Spin-polarized electrons in the n = 0 Landau level at ν = 4/5 with finite-thickness Coulomb repulsion: bounds in the thermodynamic limit

Spin-polarized electrons are restricted to the n = 0 Landau level of the infinite plane, at filling ν = 4/5. In units of the magnetic length ℓ and e²/ℓ, the potential's Fourier transform is 2πf(q)/q with f = (8 + 18 q + 12 q²)/[8(1 + 2 q)³], the level's form factor is F(q) exp(−q²/4) with F = 1, and a uniform background cancels the q = 0 term. Bound e, the least energy per particle of a translation-invariant state.

Bounds are rounded outwards (lower ones down, upper ones up). Gaps come from the printed numbers.

A full level has the exchange energy −X, with X = ½∫ f F² exp(−q²/2) dq ≈ 0.200856 (rounded up), and uniform Hartree–Fock has e₀ = −νX ≈ −0.16068. Fourier components b_G of the local filling add Σ b_G² U(G)/(2ν), where U is the direct minus the exchange potential. These periodic states (the crystals are triangular), averaged over translations, bound e from above. Each shows its first shells with |b_G| > 0.002, with U at the unrounded G, and r collects the other shells and the rounding.
Stripes of wave number 1.1, G ≈ 1.10, 2.20, 3.30: e₀ + (5/8)·[2·0.187²·(−0.277) + 2·0.151²·(−0.274) + 2·0.101²·(−0.218) + r] ≤ −0.184, with r ≈ −0.002.
Hole crystal, G ≈ 1.20, 2.09, 2.41: e₀ + (5/8)·[6·0.139²·(−0.290) + 6·0.067²·(−0.280) + 6·0.047²·(−0.262) + r] ≤ −0.18912, with r ≈ −0.00088.
Two-hole bubbles, G ≈ 0.85, 1.48, 1.70: e₀ + (5/8)·[6·0.137²·(−0.208) + 6·0.053²·(−0.301) + 6·0.027²·(−0.298) + r] ≤ −0.183, with r ≈ −0.006.
Three-hole bubbles, G ≈ 0.70, 1.20, 1.39: e₀ + (5/8)·[6·0.136²·(−0.110) + 6·0.050²·(−0.290) + 6·0.023²·(−0.300) + r] ≤ −0.176, with r ≈ −0.0073.

The pair projector on relative angular momentum m has the Fourier transform 4π L_m(q²) exp(−q²/2), with Laguerre's L_m. A positive-definite interaction costs at least its Hartree energy less its self-energy, which for that projector is ν − (−1)^m per particle. Pairs with even m don't occur, so their energies can be changed freely, and the others can be lowered. So add any pair energies w_m with w_m ≤ 0 for odd m and P(q) = f F² + 2q Σ w_m L_m(q²) ≥ 0 for q ≥ 0. As hole pairs can't be negative, the number of pairs per particle at each odd m is also at least 2(2ν − 1)/ν = 3/2. Then e ≥ −X − (1/5) Σ_even w_m + (3/10) Σ_odd w_m.
With w₀, …, w₂ = −0.057, −0.014, 0, Σ w_m L_m(x) = −0.071 + 0.014 x, at x = q². An exact root count shows P ≥ 0, with a local minimum of 0.0014 at q ≈ 1.58. So e ≥ −0.200856 + (−1/5)·(−0.057) + (3/10)·(−0.014) ≥ −0.19366.
With w₀, …, w₄ = −0.083, −0.0279, −0.0093, −0.0029, 0, Σ w_m L_m(x) = −0.1231 + 0.0552 x − 0.018 x²/2! + 0.0029 x³/3!, at x = q². An exact root count shows P ≥ 0, with local minima of 4.5×10⁻⁵ at q ≈ 1.33 and 0.0050 at q ≈ 2.73. So e ≥ −0.200856 + (−1/5)·(−0.0923) + (3/10)·(−0.0308) ≥ −0.19164.

The table gives the best such bound, with w_m to six places, as more m are used, so its rows are separate certificates that can beat the more coarsely rounded working above. It also describes the dual optimum (uncertified): the rings where P = 0, which carry all its structure factor, and its pairs per particle in each channel, which would be 8/5 without correlations.
m ≤ | e ≥ | gap | first rings, q | pairs, m = 1, 3, … | time
0 | −0.20086 | 41% | – | – | 0.1 s
2 | −0.19357 | 16% | 1.58 | 1.50 | 0.3 s
4 | −0.19161 | 8.8% | 1.32, 2.75 | 1.50, 1.50 | 0.3 s
6 | −0.19105 | 6.8% | 1.24, 2.38, 3.71 | 1.50, 1.50, 1.50 | 0.1 s
8 | −0.19094 | 6.4% | 1.22, 2.27, 3.38 | 1.50, 1.50, 1.50, 1.50 | 0.3 s
12 | −0.19094 | 6.4% | 1.22, 2.26, 3.37 | 1.50, 1.50, 1.50, 1.51 | 0.4 s
20 | −0.19091 | 6.3% | 1.21, 2.17, 2.67 | 1.50, 1.50, 1.50, 1.60 | 0.6 s
32 | −0.19091 | 6.3% | 1.20, 2.05, 2.41 | 1.50, 1.50, 1.50, 1.62 | 1 s
So −0.19091 ≤ e ≤ −0.18912, with the lower bound from the row m ≤ 20, whose own certificate isn't printed. Gaps are shares of e₀ − (−0.18912) = 0.02844, and include the trial state's error.

Other fillings, with m ≤ 20:
ν | e ≥ | e ≤ | best state tried
1/6 | −0.15468 | −0.14892 | electron crystal
1/4 | −0.16863 | −0.15941 | electron crystal
1/3 | −0.17771 | −0.16521 | electron crystal
2/5 | −0.18281 | −0.16829 | electron crystal
1/2 | −0.18851 | −0.17194 | electron crystal